Closed-walk bounds for the Γ-matrix Kitaev model on the line graph of the kagome lattice, K = (1, 2, 3)

Eight-level systems, each with seven anticommuting Hermitian matrices Γ that square to 1, sit on the infinite line graph of the kagome lattice (a site on each of its bonds, with two sites joined if those bonds meet). Its 2D cell has six sites (A1 to A6), and A2(0,1) is A2 shifted by (0,1) cells. Each cell's 18 bonds form three symmetry classes:
class 1, K₁ = 1: A1–A3, A1–A5, A2–A4, A2–A6, A3–A5, A4–A6 (making triangles)
class 2, K₂ = 2: A1–A2, A1–A2(0,1), A3–A4, A3–A4(1,0), A5–A6(1,0), A5–A6(0,1) (making chains)
class 3, K₃ = 3: A1–A4, A1–A6(0,1), A2–A3, A2–A5(0,−1), A3–A6(1,0), A4–A5(−1,0) (making hexagons)
A site uses a different Γ for each of its bonds in H = Σ K ΓᵢΓⱼ. Bound the ground-state energy per site, e, without assuming a flux sector.

Bounds are rounded outwards (lower ones down, upper ones up). Gaps come from the printed bounds.

Kitaev's mapping turns H into free Majorana fermions with conserved bond signs uᵢⱼ = −uⱼᵢ = ±1. For the best signs, e = −⟨|ε|⟩/2, averaged over the eigenvalues ε of Mᵢⱼ = iKuᵢⱼ. Row sums show |ε| ≤ 12. The moments μₙ = ⟨εⁿ⟩ count closed walks, and odd loops cancel against their reverses. Let w₁, w₂, w₃, w₄ be the mean product of iu around these loops, from −1 (π flux) to 1:
w₁: A1–A2–A3–A4, three squares a cell
w₂: A1–A2–A3–A5, twelve squares a cell
w₃: A1–A3–A2–A4, three squares a cell
w₄: A1–A2–A4–A3, three squares a cell
With ΣK² = 28 at A1,
  μ₂ = 28
  μ₄ = 1372 + 144w₁ + 96w₂ + 36w₃ + 16w₄
  μ₆ = 79574 + 18144w₁ + 13824w₂ + 4536w₃ + 2016w₄ + 12192v
where −1 ≤ v ≤ 1 averages the 71 further loops a cell that 6 steps can trace.

Cauchy–Schwarz gives e ≥ −√μ₂/2 ≥ −2.6458. An even polynomial that touches t = |ε| from above at 4 and 8 uses more:
  180224 + 19200t² − 192t⁴ + t⁶ − 110592t = (t − 4)²(t − 8)²(176 + 24t + t²) ≥ 0.
Averaging gives 110592⟨|ε|⟩ ≤ 533974 − 9504w₁ − 4608w₂ − 2376w₃ − 1056w₄ + 12192v, which is at most 563710, at w₁ = −1, w₂ = −1, w₃ = −1, w₄ = −1 and v = 1. So e ≥ −281855/110592 > −2.5487.

For a trial sector, take u = 1 along each bond as listed, but −1 on A2–A4, A3–A5, A1–A2, A3–A4, A5–A6(0,1) and A2–A5(0,−1), repeated in every cell. Then w₁ = −1, w₂ = 0, w₃ = −1 and w₄ = −1, and this sector has μ₄ = 1176 and μ₆ = 56366. Hölder's inequality gives e ≤ −√(μ₂³/μ₄)/2 ≤ −2.1602, and polynomials under |ε| of degree 8 and 60 give −2.3485 and −2.4334. An uncertified band sum is −2.4334.

Any even polynomial above |ε| on [0, 12] bounds e from below once every loop is given its worst flux. A linear program picks one of each degree, and Sturm's theorem checks it. The last two columns describe the uncertified optimum, and like the gap they use the loop relations.
degree | loop types | e ≥ | with loop relations | relative gap to −2.4334 | touches at t | w₁, w₂, w₃, w₄
2 | 0 | −2.6458 | −2.6458 | 8.7% | 5.3 | –
4 | 4 | −2.5972 | −2.5806 | 6.0% | 5.0, 12.0 | −1, 0, −1, −1
6 | 13 | −2.5468 | −2.4679 | 1.4% | 3.5, 7.6 | −0.49, −0.26, −1, −0.49
8 | 79 | −2.5468 | −2.4608 | 1.1% | 3.4, 7.4, 12.0 | −0.50, −0.25, −1, −0.50
Loops of types 1 and 2 merge into one of type 2, whose sign is their product. That relation requires −w₁ − 2w₂ ≤ 1. Without the relations, the optimum at degree 4 has w₁ = −1 and w₂ = −1, which makes the left side 3.

The best lower bound is the table's entry for degree 8 with loop relations, from a separate polynomial that isn't printed. So −2.4608 ≤ e ≤ −2.4334. At degree 8 with the loop relations, w₂ ≥ 0.4 would force e ≥ −2.4322, so over 30% of those squares have π flux. The 0.0274 between the bounds is too wide for this energy argument to fix the sign of w₁, w₂ or w₃. Only w₁, w₂ and w₃ were tested in this way.